Sum-rule bounds on the polarizability of BO₂⁻

BO₂⁻ is linear, in the order O–B–O along z. It has O–B = 1.26 Å. Ĥ is the Coulomb Hamiltonian of 10 electrons (12 more are frozen) in 10 orbitals: 3σu² 1πu⁴ 1πg⁴ of Hartree–Fock (RHF) in aug-cc-pVDZ, and the 5 virtual combinations spanning their coupled response to an electric field along z. Its rounded integrals define a finite-basis problem, not the continuum one. Energies are in Eh, with totals counted from E(RHF) = −174.572 Eh. The Fock levels are 3σu −0.350 (91% on O), 1πu −0.301 (70% on O), 1πg −0.207 (100% on O), v₁ 0.451, v₂ 0.512 and v₃ 0.570. Percentages are uncertified weights of orbitals on sets of like atoms and, below, of vectors in excitations i → a of the RHF determinant (only the largest are listed).

ψ is the lowest of 2584 ¹Ag states (in D₂h). An excited state n, at ω above it, has strength s = |⟨n|Z|ψ⟩|², where Z sums the electrons' coordinates. Bound α_zz = 2Σs/ω in atomic units, from the sums m_k = Σsωᵏ, which are expectation values in ψ, and a sharp floor under ω. Bounds are rounded outwards. Widths are taken from the printed bounds; other table entries, intermediate steps and diagnostics use unrounded values.

Z takes ψ into 2484 excited ¹B₁u states, as 70% 1πg → v₂, 21% 3σu → v₁ and 4.8% 1πu → v₃. The lowest (95% 1πg → v₂) has ω ≥ Δ = 0.402. Both ψ and Δ come from an untimed diagonalization, and are then verified. The sums are m₀ = 7.11740, m₁ = 3.70470, m₂ = 2.11878 and m₃ = 1.49286. Putting every ω at Δ gives Unsöld's α_zz ≤ 2m₀/Δ = 14.235/0.402 ≈ 35.5. The mean is a₁ = m₁/m₀ = 0.52051, so by convexity α_zz ≥ 14.235/0.52051 ≈ 27.3. With the variance b₁² = m₂/m₀ − a₁² ≈ 0.02676, the worst case is a 2×2 matrix with elements a₁, b₁ and a* that has one level at Δ. That needs a* = 0.402 + 0.02676/(0.52051 − 0.402) ≈ 0.6278, so α_zz ≤ 14.235/(0.52051 − 0.02676/0.6278) ≈ 29.8. From m₃ the true element is a₂ ≈ 1.527, and 14.235/(0.52051 − 0.02676/1.527) > 28.29 is a lower bound again. In general the sums through m_2k fix k Lanczos steps, and α_zz = 2m₀/(a₁ − b₁²/(a₂ − b₂²/…)). As the derivatives of 1/ω alternate in sign, this is too low when cut off after a_k (Gauss), and too high when closed by the a* that puts a pole at Δ (Radau):
k | a_k | b_k | a* | α_zz ≥ | ≤ | width/middle
1 | 0.5205 | 0.1636 | 0.6278 | 27.3 | 29.8 | 8.8%
2 | 1.527 | 0.4383 | 0.6155 | 28.29 | 28.56 | 0.95%
3 | 1.894 | 0.9981 | 1.182 | 28.370 | 28.435 | 0.23%
4 | 1.925 | 0.9267 | 1.557 | 28.399 | 28.420 | 0.074%
5 | 2.629 | 1.169 | 1.679 | 28.4087 | 28.4151 | 0.023%

The 5 steps take 37 ms. At k = 2, Gauss puts the rounded strengths 6.943 at 0.495 and 0.174 at 1.553, and Radau 1.905 at 0.402, 5.101 at 0.538 and 0.112 at 1.723. The uncertified spectrum's main lines are 4.27 at 0.465 (86% 1πg → v₂) and 2.64 at 0.543 (95% 3σu → v₁). Radau's pole at Δ gives 33% of its bound, but that level is dark. The upper side has 56% of the unrounded slack. The oscillator strengths sum to 2m₁ = 7.41, against 10 active electrons.

For comparison, coupled Hartree–Fock with all electrons and all of aug-cc-pVDZ gives α_zz = 29.1 (uncertified). At a frequency ν < 0.402, 2/ω becomes 1/(ω − ν) + 1/(ω + ν). At k = 5, the ν² coefficient of α_zz lies in [117.90, 118.42], and α_zz(ν) in:
ν | k = 1 | k = 2 | k = 5
0.12 | [28.8, 32.3] | [30.05, 30.48] | [30.217, 30.234]
0.24 | [34.7, 43.5] | [36.9, 38.6] | [37.40, 37.54]
0.36 | [52.4, 125.9] | [59.9, 82.3] | [62.7, 67.3]

Changing O–B from 1.26 Å, with new orbitals:
O–B | Δ | m₀ | a₁ | b₁ | α_zz at k = 1 | at k = 5
1.50 Å | 0.335 | 8.790 | 0.4600 | 0.170 | [38.2, 43.0] | [40.223, 40.246]
1.70 Å | 0.333 | 9.755 | 0.4029 | 0.152 | [48.4, 53.1] | [50.755, 50.777]
2.00 Å | 0.243 | 8.279 | 0.2553 | 0.0870 | [64.8, 67.2] | [66.9234, 66.9327]

So α_zz rises at each step from 1.26 Å to 2.00 Å.